The least kinetic energy at given moments

A state of a particle on the unit 3-sphere has ⟨c⟩ = 0, ⟨c²⟩ = 101/328, ⟨c³⟩ = 0, ⟨c⁴⟩ = 111/656, ⟨c⁵⟩ = 0 and ⟨c⁶⟩ = 293/2624, where c = cos θ and θ is the angle from a pole. Bound the least possible value T of ‖∇ψ‖² for such a state, with ‖ψ‖ = 1.

Bounds are rounded outwards (lower ones down, upper ones up). Percentage gaps come from the rounded numbers as printed.

Every real W(θ) gives T ≥ ⟨div W − W²⟩, where div W = W′ + 2W cot θ. For W = ΣaᵢWᵢ that is a·b − a·Ma, with bᵢ = ⟨div Wᵢ⟩ and Mᵢⱼ = ⟨WᵢWⱼ⟩, and it is largest at Ma = b/2.

Take W₁ = sin θ:
  b₁ = ⟨3c⟩ = 0
  M₁₁ = ⟨−c² + 1⟩ = −101/328 + 1 = 227/328
That gains nothing, as the odd moments vanish.

Add W₂ = c sin θ:
  b₂ = ⟨4c² − 1⟩ = 101/82 − 1 = 19/82
  M₁₂ = ⟨−c³ + c⟩ = 0
  M₂₂ = ⟨−c⁴ + c²⟩ = −111/656 + 101/328 = 91/656
The best field is W = (76c/91) sin θ, so T ≥ ((76/91)·(19/82))/2 = 361/3731 > 0.09675.

Add W₃ = c² sin θ:
  b₃ = ⟨5c³ − 2c⟩ = 0
  M₁₃ = ⟨−c⁴ + c²⟩ = −111/656 + 101/328 = 91/656
  M₂₃ = ⟨−c⁵ + c³⟩ = 0
  M₃₃ = ⟨−c⁶ + c⁴⟩ = −293/2624 + 111/656 = 151/2624
That gains nothing, as the odd moments vanish.

The given moments are those of ψ = 1 + c²/2, as follows from ⟨cⁿ⁺²⟩/⟨cⁿ⟩ = (n + 1)/(n + 4) and odd moments vanishing on the bare measure. In those averages
  norm = ⟨c⁴/4 + c² + 1⟩ = 1/32 + 1/4 + 1 = 41/32
  kinetic = ⟨−c⁴ + c²⟩ = −1/8 + 1/4 = 1/8
so T ≤ (1/8)/(41/32) = 4/41 < 0.09757.

So 0.09675 ≤ T ≤ 0.09757, a gap of 0.84% of the upper bound.